Searching for the best lower bound from a fixed number of operators: one C–C π bond and one C–C σ bond of the molecule C=C=C(C)S with its C3–C4 bond stretched to 3.70 Å

The molecule C₄H₆S (SMILES C=C=C(C)S, with its heavy atoms numbered from the left), with its C3–C4 bond stretched from 1.50 to 3.70 Å. Bond lengths in Å: C2–C3 1.30. We keep 4 electrons in 4 localized RHF/6-31G orbitals, and freeze the other 42. Filled in the mean field: 1 = σ(C3–C4), 2 = π(C2–C3). Empty: 3 = π*(C2–C3), 4 = σ*(C3–C4).

Let a_p and b_p remove an up and a down electron from orbital p, and E_pq = a_p†a_q + b_p†b_q. Then H = Σ h_pq E_pq + ½ Σ (pq|rs) (E_pq E_rs − δ_qr E_ps) is defined by these rounded integrals, with h_pq = h_qp and (pq|rs) = (qp|rs) = (rs|pq). Any others are set to zero. That can drop small repulsion integrals. With that and the rounding, this H is only a model of the active space. Energies are in millihartree.
h11 = −1431, h22 = −1483, h33 = −1149, h44 = −1007, h14 = −297, h23 = 139
(11|11) = 419, (11|22) = 326, (11|33) = 345, (11|44) = 337, (22|22) = 466, (22|33) = 473, (22|44) = 232, (33|33) = 503, (33|44) = 243, (44|44) = 397
(12|12) = 21, (13|13) = 27, (14|14) = 140, (23|23) = 139, (24|24) = 6, (34|34) = 9
(11|14) = 93, (11|23) = −82, (22|14) = 107, (22|23) = 4, (33|14) = 118, (44|14) = −39, (44|23) = −43
(12|13) = −21, (12|24) = 10, (12|34) = −12, (13|24) = −11, (13|34) = 14, (14|23) = −46, (24|34) = −7

E₀ is the lowest energy of this finite-basis H for 4 electrons with total spin 0. ⟨H⟩ is linear in the moments γ_pq = ⟨E_pq⟩ and Γ(pq|rs) = ⟨E_pq E_rs⟩ − δ_qr γ_ps, the spin-free one- and two-electron reduced density matrices (RDMs). As H is real, we can take the state to be real, with γ_pq = γ_qp and Γ(pq|rs) = Γ(rs|pq) = Γ(qp|sr). Minimizing ⟨H⟩ over all values of the moments that meet a chosen set of necessary conditions is a semidefinite program, and gives a lower bound (the variational 2-RDM method, or bootstrap).

Our operators are the excitations E_pq, the triplet excitations M_pq = √6 b_p†a_q, the singlet pairs S_pq = b_q a_p + b_p a_q, the triplet pairs T_pq = √6 a_q a_p, the hole pairs S† and T†, and c_p = √2 a_p and c†. The square roots only clear fractions. Averaging a state over all directions of its spin leaves γ and Γ unchanged, so we always do so, for trial states too. Then γ and Γ determine the averages of our operators' products. Normal ordering gives
⟨E_pq†E_rs⟩ = δ_pr γ_qs + Γ(qp|rs)
⟨M_pq†M_rs⟩ = 3δ_pr γ_qs − Γ(qp|rs) − 2Γ(qs|rp)
⟨S_pq†S_rs⟩ = Γ(pr|qs) + Γ(ps|qr)
⟨T_pq†T_rs⟩ = Γ(pr|qs) − Γ(ps|qr)
For holes, add 2δ_pq w_rs + 2δ_rs w_pq − δ_ps w_rq − δ_rq w_ps to each Γ(pq|rs), where w = δ − γ.

The N-representability conditions that we impose are:
- Sum rules, two for the number of electrons and one for the total spin: R = Σ γ_pp − 4, R_pq = Σ_r Γ(pq|rr) − 3γ_pq and V_pq = Σ_r Γ(pr|rq) are zero.
- Box bounds: 0 ≤ γ_pp ≤ 2, 0 ≤ Γ(pp|qq) ≤ 4, and any other γ is within ±1 and Γ within ±2.
- ⟨A†A⟩ ≥ 0 for each single operator A above.
- The square O†O has ⟨O†O⟩ ≥ 0 for every real combination O of the operators in a chosen basis, so that their moment matrix ⟨A†B⟩ is positive semidefinite. It has a block for each type of operator, and the constant 1 counts as type E. Complete blocks give the P (S, T), Q (S†, T†) and G (E, M) conditions.

This H is small enough to diagonalize, so we do that first. To make a trial state, we take the main kets of the exact lowest state, and optimize and round their amplitudes. This trial state, which we don't normalize, gives an upper bound. In its kets, pq creates the singlet pair a_p†b_q† + a_q†b_p†, and pp creates a_p†b_p†.
ψ = 50|11 22⟩ − 16|22 44⟩ − 9|11 33⟩ − 6|14 22⟩ − 3|12 34⟩ + 3|33 44⟩ + |14 33⟩ + |23 44⟩
Its energy is U ≈ −3756.842, and its correlation energy, counted from its first ket, is 76. The orbitals hold 1.78, 1.92, 0.08 and 0.22 electrons. By the gap we mean U minus the lower bound, and by a gain or loss a rise or fall of the lower bound. We also solve with complete blocks beforehand, and use that bound and E₀ to judge our progress and decide when to stop.

We start with the operators that act on a single orbital:
Complete blocks: c, c†
Block E: 1, E11, E22, E33, E44
Block M: M11, M22, M33, M44
Block S: S11, S22, S33, S44
Block S†: S11†, S22†, S33†, S44†
The bound is then −5920.

We may add 12 operators, and want the smallest gap. We first choose them greedily. At each step we look for single operators or small groups that would rule out the current minimizer, and shortlist them, mainly by cheap estimates that use ψ. We try each candidate by solving again, and keep the one that raises the bound most per operator. Those that we show or work through are picked afterwards: the winner, and a sample that favours large gains and violations. Choices are made before rounding, and ties or very near ties are broken arbitrarily. Gains, losses and computed bounds follow from the rounded gaps, so a very small gain or loss shows as zero. Moments, matrix entries, weights and other diagnostics are each rounded from unrounded values, so they can disagree in the last digits, or show as zero when small. Numbers are computed in floating point unless they are called proved. Proved bounds are rounded outwards, and the windows between them come from the printed numbers, as do percentages. By the minimizer we mean the optimal moments, taken near their analytic centre if they aren't unique.

The dual solution is a certificate: it writes ⟨H⟩ as the bound plus nonnegative terms, such as weighted squares. A term's slack is its value in ψ, so the slacks add up to the gap and show where the bound, or ψ, falls short. In a tight certificate, an operator's square can therefore have a large weight only if the operator nearly annihilates ψ. A certificate's split into squares isn't unique, so squares that we quote in different places can come from different splits.

Step 1. The gap is 2163. We try 22 candidates, and show 11.
Terms with most slack, taking at most one from each block: 276(2 − Γ(14|44)) has 533; 92(2 − Γ(14|32)) has 189.
(a) The minimizer has Γ(11|14) = 2 (−0.21 in ψ; coefficient 186 in ⟨H⟩, counting every term with this moment), γ11 = 1.86, γ14 = 0, γ44 = 0.14, Γ(11|11) = 1.86, Γ(11|44) = 0.00 and Γ(14|41) = 0.00. For O = M11 + M14,
⟨O†O⟩ = [3γ11 − 3Γ(11|11)] + [3γ44 − 2Γ(11|44) − Γ(14|41)] + 2[3γ14 − 3Γ(11|14)] = 0.00 + 0.42 − 12.00 = −11.58, against 1.1 in ψ.
Adding M14 would constrain Γ(14|44), Γ(14|33), Γ(13|34), Γ(12|24) and 2 more, whose box-bound terms have slack 533 + 76 + 56 + 43 + 54 = 762. It gains 697.
(b) The minimizer has Γ(11|14) = 2 (−0.21 in ψ; coefficient 186 in ⟨H⟩) and Γ(12|31) = 2 (0.03 in ψ; coefficient −42 in ⟨H⟩). For A = M11, B = M23 and C = M41,
⟨A†A⟩ = 3γ11 − 3Γ(11|11) = 0.00
⟨A†B⟩ = −Γ(11|23) − 2Γ(12|31) = −6, ⟨B†B⟩ = 3γ33 − 2Γ(22|33) − Γ(23|32) = 0.24
⟨A†C⟩ = −3Γ(11|14) = −6, ⟨B†C⟩ = −2Γ(13|24) − Γ(14|23) = −6, ⟨C†C⟩ = 3γ11 − 2Γ(11|44) − Γ(14|41) = 5.59
So O = A + B + 0.7C has ⟨O†O⟩ = −26, against 3.2 in ψ.
Adding M23 and M41 would constrain Γ(14|44), Γ(14|23), Γ(11|23), Γ(12|31) and 9 more, whose box-bound terms have slack 533 + 175 + 157 + 147 + 592 = 1604. They gain 885, and separately they gain 499 and 381.
(c) The minimizer has Γ(13|43) = −2 (0.00 in ψ; coefficient 28 in ⟨H⟩) and Γ(33|33) = 0.08. For O = S14 + S33,
⟨O†O⟩ = [Γ(11|44) + Γ(14|41)] + 2Γ(33|33) + 4Γ(13|43) = 0.00 + 0.16 − 8.00 = −7.84, against 0.18 in ψ.
Adding S14 would constrain Γ(14|44), Γ(13|43), Γ(12|42) and Γ(11|14), whose box-bound terms have slack 533 + 56 + 40 + 27 = 656. It gains 783.
Gains from other candidates: E14 → 490; E32 → 472; M14 and M23 → 1189; M14 and M32 → 1103; M23 → 499; S23 → 524; S14† → 489; S23† → 443.
We keep S14, which takes a singlet pair from σ(C3–C4) and σ*(C3–C4). To see why S14 and S44 go together, note that S14|14 22⟩ = S44|22 44⟩. These kets have amplitudes −6 and −16 in ψ, so they cancel in S14 − 0.38 S44. Its square averages to 0.0034 in ψ, against 0.056 for S14 alone. The new certificate has S14 in the square of S14 − 0.51 S44 − 0.09 S11 + 0.04 S33 + …, with weight 156, and its cross terms with S14 supply all of the coefficient 28 of Γ(13|43) in ⟨H⟩.

Step 2. The gap is 1380. We try 22 candidates.
Slack in each block or other part of the certificate, leaving out any that rounds to zero: box bounds 1339, single operators 2, M 3, S 4, S† 1, c 8, c† 23.
Terms with most slack: 92(2 − Γ(14|32)) has 189; 92(2 − Γ(14|23)) has 175.
The off-diagonal moments that lower the minimizer's energy most, relative to ψ, are Γ(14|33) = −2 (−0.01 in ψ; coefficient 236 in ⟨H⟩), Γ(11|23) = 2 (−0.01 in ψ; coefficient −164 in ⟨H⟩) and Γ(14|32) = 2 (−0.05 in ψ; coefficient −92 in ⟨H⟩).
As a check, we then solve for each operator not yet in block E, with these gains: E12 → 0; E13 → 0; E14 → 64; E21 → 0; E23 → 563; E24 → 0; E31 → 0; E32 → 440; E34 → 0; E41 → 44; E42 → 0; E43 → 0.
And for each not yet in block M: M12 → 0; M13 → 0; M14 → 45; M21 → 0; M23 → 496; M24 → 0; M31 → 0; M32 → 395; M34 → 0; M41 → 46; M42 → 0; M43 → 0.
And for each not yet in block S: S12 → 0; S13 → 0; S23 → 602; S24 → 0; S34 → 0.
And for each not yet in block S†: S12† → 0; S13† → 0; S14† → 26; S23† → 430; S24† → 0; S34† → 0.
The best of these is also the best of our candidates. We keep S23, which takes a singlet pair from π(C2–C3) and π*(C2–C3). Since S23 takes an electron from the nearly empty π*(C2–C3), it nearly annihilates ψ, and its square averages to only 0.0074 there. The new certificate has S23 in the square of S23 + 0.16 S22 + 0.15 S33 − 0.06 S14 + …, with weight 179, and its cross terms with S23 supply all of the coefficient −22 of Γ(13|42) in ⟨H⟩.

In tables, O combines the new operators, and perhaps some already in the basis, so that its square has a negative average at the minimizer.

Steps 3 to 12, showing only what we keep:
step | gap | add | O | ⟨O†O⟩ | in ψ | gain
3 | 778 | E23 | E23 + 0.9 E44 | −3.1 | 0.34 | 158
4 | 620 | E14 | E14 − E23 | −3.6 | 0.41 | 241
5 | 379 | E41 | E23 − 0.7 E41 | −1.9 | 0.81 | 184
6 | 195.1 | M23 | M11 + M23 | −7.8 | 0.23 | 55.5
7 | 139.6 | M14 | M14 − M33 | −7.2 | 0.59 | 56.5
8 | 83.1 | M32 | M14 + 0.6 M32 | −3.0 | 2.2 | 38.9
9 | 44.2 | E32 | E23 − 0.8 E14 − 0.5 E41 + 0.4 E32 | −0.26 | 0.19 | 17.0
10 | 27.21 | M41 | M23 + 0.3 M41 | −0.35 | 0.48 | 11.83
11 | 15.38 | S14† | S14† + 0.9 S22† | −0.48 | 0.16 | 2.03
12 | 13.35 | S23† | S23† − 0.9 S11† − 0.3 S44† | −0.19 | 0.010 | 0.65

With 12 operators added, the bound is −3769.54 and the gap is 12.70.

Later choices can make earlier ones redundant, so we next try swaps. We take out each of the added operators in turn, try up to 20 likely others in its place, and list the best of them. For up to seven rounds we make the best swap, unless it gains very little. After the first round, a table may show only the best swap and a random sample of the others.

Swap 1. The gap is 12.70.
Slack by part: box bounds 4.0, E 2.0, M 3.9, S 1.2, S† 1.6.
Terms with most slack: 2.0(2 − Γ(12|43)) has 4.0; the square of M11 + 0.92 M23 − 0.49 M14 − 0.2 M32 + … with weight 37 has 1.8.
take out | gap without it | put in | gap then
E14 | 139.4 | – | –
E23 | 128.6 | – | –
E32 | 30.4 | – | –
E41 | 58.1 | – | –
M14 | 61.4 | – | –
M23 | 80.7 | – | –
M32 | 22.67 | – | –
M41 | 21.00 | – | –
S14 | 13.00 | – | –
S23 | 12.78 | – | –
S14† | 13.90 | – | –
S23† | 13.35 | – | –
These swaps would gain very little, if anything, so we stop.

A greedy search favours the blocks that it has already opened. So for each block that lacks more than 4 operators at the start, we also try filling it first, and using the others only once it stops gaining. In both stages we undo any last steps that gain little per operator. These are the operators picked, with the gap after each:
Block E first: E23 → 1595; E14 → 919; E41 → 496; E13, E21 and E34 → 312; E24 → 207.3; E42 → 102.5; E12 → 51.2; E32 → 29.40; E43 → 23.07; E31 → 21.59.
Block M first: M14 → 1466; M23 → 974; M41 → 884; M13, M24 and M34 → 689; M21 → 544; M43 → 378; M42 → 272.5; M12 → 244.2; M31 → 223.5; S14 → 129.0.
Block S first: S14 → 1380; S23 → 778; S12, S13 and S34 → 551; S24 → 431; E14, E23 and E41 → 35.5; E32 → 17.47; S23† → 13.65; S14† → 12.53.
Block S† first: S14† → 1674; S23† → 1162; S12†, S13† and S34† → 827; S24† → 506; E14, E23 and E41 → 41.3; E32 → 17.38; S14 → 13.49; S23 → 13.01.
Block T first: we find no operator or small group in it that is worth adding.
Block T† first: we find no operator or small group in it that is worth adding.
We also try a beam search, with a tighter shortlist. It extends each basis by only its most promising candidates, and keeps the best four such bases of each size, counting those with equal gaps as one. It picks these, with the gap after each: S14 → 1380; E23 → 817; E14 → 579; S23 → 379; E41 → 195.1; E32 → 173.6; M14, M23 and M32 → 27.21; M41 → 15.38; T14† and T23† → 11.39.

We can also work downwards, by completing blocks and then repeatedly dropping the new operators that the certificate needs least, until few enough are left:
blocks completed | new operators | gap with them all | left after pruning | gap
all | 48 | 4.49 | E12, E14, E23, E32, E41, E43, M23, M32, M41, S12, S14, S34 | 212.9

The best choice that we kept is E14, E23, E32, E41, M14, M23, M32, M41, S14, S23, T14† and T23†, with a gap of 11.39 against the greedy 12.70. It has 10 operators in common with the greedy choice.

Completing every block, which gives all of P, Q and G, would leave a gap of 4.49. Adding the T1 and T2 conditions as well, ⟨O†O + OO†⟩ ≥ 0 for every cubic O, would leave 1.030.

For a proof in whole numbers, we take the conditions that we chose, and leave out operators or split blocks wherever that loses little. We then search for whole numbers near their sum-of-squares certificate for 10⟨H⟩, by lattice reduction and simulated annealing, having found nothing good enough for 2⟨H⟩ or 4⟨H⟩. Each Gram matrix Z below is given by its lower triangle. It is positive semidefinite, since in Gaussian elimination every pivot is positive, and so Σ Z_AB ⟨A†B⟩ ≥ 0.

1: 6311
E44: −3268 1754
E23: 1460 −494 1463
E11: −2946 1511 −744 1379
E14: 1464 −913 −327 −644 754
E41: 277 −221 −269 −110 268 113
E32: 76 20 272 −50 −136 −73 59
E33: 23 −38 −105 −6 60 30 −23 18
Pivots: 6311, 62, 13, 0.33, 2.3, 0.06, 0.04, 0.50

M23: 627
M14: 75 513
M11: 155 −190 236
M33: −251 6 0 161
M41: 26 −120 48 −26 32
M44: 45 94 2 8 −22 29
M32: −107 29 −39 49 −15 1 22
Pivots: 627, 504, 111, 4.8, 0.04, 2.8, 0.03

S23: 908
S14: −115 554
S33: −295 70 248
S44: −35 −105 18 67
S11: −105 44 54 12 20
S22: −36 50 40 −2 11 10
Pivots: 908, 539, 150, 42, 0.20, 0.02

S11†: 65
S22†: 42 48
S44†: 24 17 9
S33†: 13 11 5 3
Pivots: 65, 21, 0.03, 0.07

T14†: 184
T23†: −5 5
Pivots: 184, 4.9

Sum rules: −7434 R + 822 R11 + 2140 R14 + 2438 R22 + 180 R23 + 2640 R33 − 118 R44 + 432 V11 + 200 V14 − 224 V22 + 44 V23 − 162 V33 + 284 V44
Subtract the averages of all these from 10⟨H⟩. For example, these coefficients of 10⟨H⟩ split as follows:
γ14: −5940 = 1752 (E) − 1272 (M) − 6420 (sum rules)
Γ(11|14): 1860 = −1508 (E) + 852 (M) + 176 (S) + 2340 (sum rules)
Γ(14|14): 1400 = 536 (E) + 720 (M) + 48 (S) + 96 (S†)
Γ(14|22): 2140 = 2140 (sum rules)
Γ(23|23): 1390 = 544 (E) + 642 (M) + 160 (S) + 44 (S†)
The remainder is −37681 − 2γ11 − 2Γ(12|12) + 2Γ(12|21) + 2Γ(13|13) + 37Γ(22|33) − 2Γ(34|34), which by the box bounds is at least −37701.
So E₀ ≥ −37701/10. The computed bound was −3768.23, so this shorter proof gives up 1.87.

With the trial state, we have proved −3770.10 ≤ E₀ ≤ −3756.84, a window of 13.26, or 17% of ψ's correlation energy. Our earlier diagonalization gave E₀ ≈ −3757.79, so the lower bound is off by 12.31 and the upper by 0.95.